The order of the low levels of NBe⁹⁺ at R = 0.6 bohr

Two electrons move in the continuum around fixed nuclei: N and Be are a distance R apart, where R = 0.6. In atomic units Ĥ = h₁ + h₂ + 1/r₁₂, with h = −∇²/2 − 7/r_N − 4/r_Be. Energies omit the nuclear repulsion, 28/0.6 ≈ 46.667. The point group is C∞v, of whose rotations about the z axis only multiples of 45° are used to sort the states. Levels are numbered 1¹Σ⁺, 2¹Σ⁺, … in each sector. How much of their order can be proved?

Bounds are rounded outwards (lower ones down, upper ones up). Gaps come from the printed numbers.

The states of h below −2.9 are counted by the eigenvalues above 1 of its Birman–Schwinger kernel. Expanding that in 1300 Sturmians, with a bound on the rest, shows that eigenvalue number 31 is at most 0.967, so there are only 30: 10×σ + 6×π + 3×δ + φ. Gaussian orbitals |i⟩ approximate those, and 5×σ + 3×π + δ more allow for correlation. Bounds on their residuals prove h ≥ Σ eᵢ|i⟩⟨i| − 2.9(1 − P), where P projects on all 43. These are the main ones used below, with their radius about the centre of charge, their mean inverse distance from each kind of centre (which shows where they sit) and their e:

orbital | √⟨r²⟩ | ⟨1/r_N⟩ | ⟨1/r_Be⟩ | e
1σ | 0.317 | 6.88 | 1.78 | −31.349
2σ | 0.493 | 2.13 | 4.36 | −18.392
1π | 0.652 | 1.97 | 1.56 | −11.653
3σ | 0.875 | 1.91 | 1.08 | −10.074
4σ | 0.83 | 1.65 | 1.77 | −7.960
5σ | 1.2 | 1.07 | 1.43 | −7.219
2π | 1.0 | 1.24 | 1.30 | −6.918
1δ | 1.1 | 1.06 | 1.00 | −6.130
3π | 1.4 | 0.97 | 0.85 | −5.655
6σ | 1.7 | 0.93 | 0.65 | −5.045

Without repulsion a configuration has its bare energy, the sum of its e. A state with an electron outside P is only known to lie above −31.349 − 2.9 = −34.249, a ceiling on every bound from these orbitals. Bazley's projection restores part of the repulsion: by Cauchy–Schwarz, 1/r₁₂ is at least the operator that is (Q r₁₂ Q)⁻¹ on a set Q of configurations and 0 elsewhere, so that replacement lowers every level. Here Q holds all 1849 products, and the true Ĥ in the same space gives upper bounds (14 s). Each gap is relative to the level's distance below the one-electron ion at −31.342.

level | leading configuration (uncertified) | its bare energy | lower | upper | gap
1¹Σ⁺ | (1σ)² 99% | −31.349 − 31.349 = −62.698 | −58.914 | −58.556 | 1.3%
1³Σ⁺ | 1σ 2σ over 99% | −31.349 − 18.392 = −49.741 | −48.065 | −48.036 | 0.17%
2¹Σ⁺ | 1σ 2σ 99% | −31.349 − 18.392 = −49.741 | −47.683 | −47.564 | 0.73%
1³Π | 1σ 1π 99% | −31.349 − 11.653 = −43.002 | −41.326 | −41.293 | 0.33%
1¹Π | 1σ 1π 98% | −31.349 − 11.653 = −43.002 | −41.126 | −41.048 | 0.80%
2³Σ⁺ | 1σ 3σ 99% | −31.349 − 10.074 = −41.423 | −39.984 | −39.956 | 0.33%
3¹Σ⁺ | 1σ 3σ 97% | −31.349 − 10.074 = −41.423 | −39.789 | −39.699 | 1.1%
3³Σ⁺ | 1σ 4σ 94% | −31.349 − 7.960 = −39.309 | −37.946 | −37.905 | 0.62%
4¹Σ⁺ | 1σ 4σ 97% | −31.349 − 7.960 = −39.309 | −37.820 | −37.739 | 1.3%
4³Σ⁺ | 1σ 5σ 95% | −31.349 − 7.219 = −38.568 | −37.609 | −37.581 | 0.45%
5¹Σ⁺ | 1σ 5σ 98% | −31.349 − 7.219 = −38.568 | −37.569 | −37.523 | 0.74%
2³Π | 1σ 2π 98% | −31.349 − 6.918 = −38.267 | −37.138 | −37.098 | 0.69%
2¹Π | 1σ 2π 97% | −31.349 − 6.918 = −38.267 | −37.107 | −37.051 | 0.98%
1³Δ | 1σ 1δ 98% | −31.349 − 6.130 = −37.479 | −36.486 | −36.454 | 0.63%
1¹Δ | 1σ 1δ 98% | −31.349 − 6.130 = −37.479 | −36.482 | −36.447 | 0.69%
3³Π | 1σ 3π 98% | −31.349 − 5.655 = −37.004 | −36.132 | −36.102 | 0.63%
3¹Π | 1σ 3π 96% | −31.349 − 5.655 = −37.004 | −36.083 | −36.037 | 0.98%
5³Σ⁺ | 1σ 6σ 97% | −31.349 − 5.045 = −36.394 | −35.624 | −35.594 | 0.71%

The same calculation puts every other level at −35.569 or above, so exactly 5·1 + 4·2 + 5·3 + 4·6 = 52 states lie lower, counting each level's spin and spatial degeneracy. The proved order is 1¹Σ⁺ < 1³Σ⁺ < 2¹Σ⁺ < 1³Π < 1¹Π < 2³Σ⁺ < 3¹Σ⁺ < 3³Σ⁺ < 4¹Σ⁺ < 4³Σ⁺ < 5¹Σ⁺ < {2³Π, 2¹Π} < {1³Δ, 1¹Δ} < 3³Π < 3¹Π < 5³Σ⁺, with overlapping enclosures in braces.

Separate Temple–Lehmann bounds with correlated Gaussians narrow 1¹Σ⁺ to [−58.568202, −58.568114], 1³Σ⁺ to [−48.037625, −48.037490], 2¹Σ⁺ to [−47.57126, −47.57089] and 1³Π to [−41.297460, −41.296543].

Where one configuration makes up at least half of both a triplet and a singlet of the same symmetry, the best of these enclosures test Hund's rule. The means are those of the pure configuration in each spin:

configuration | levels | ⟨r₁₂⟩ | ⟨1/r₁₂⟩ | singlet − triplet | lower level
1σ 2σ | 1³Σ⁺, 2¹Σ⁺ | 0.661, 0.603 | 1.71, 2.20 | [0.466230, 0.466735] | triplet
1σ 1π | 1³Π, 1¹Π | 0.679, 0.631 | 1.75, 2.06 | [0.170543, 0.249460] | triplet
1σ 3σ | 2³Σ⁺, 3¹Σ⁺ | 0.789, 0.769 | 1.50, 1.82 | [0.167, 0.285] | triplet
1σ 4σ | 3³Σ⁺, 4¹Σ⁺ | 0.848, 0.831 | 1.46, 1.66 | [0.085, 0.207] | triplet
1σ 5σ | 4³Σ⁺, 5¹Σ⁺ | 1.21, 1.21 | 0.981, 1.05 | [0.012, 0.086] | triplet
1σ 2π | 2³Π, 2¹Π | 1.00, 0.999 | 1.20, 1.26 | [−0.009, 0.087] | undecided
1σ 1δ | 1³Δ, 1¹Δ | 1.10, 1.10 | 1.05, 1.06 | [−0.028, 0.039] | undecided
1σ 3π | 3³Π, 3¹Π | 1.37, 1.36 | 0.918, 0.993 | [0.019, 0.095] | triplet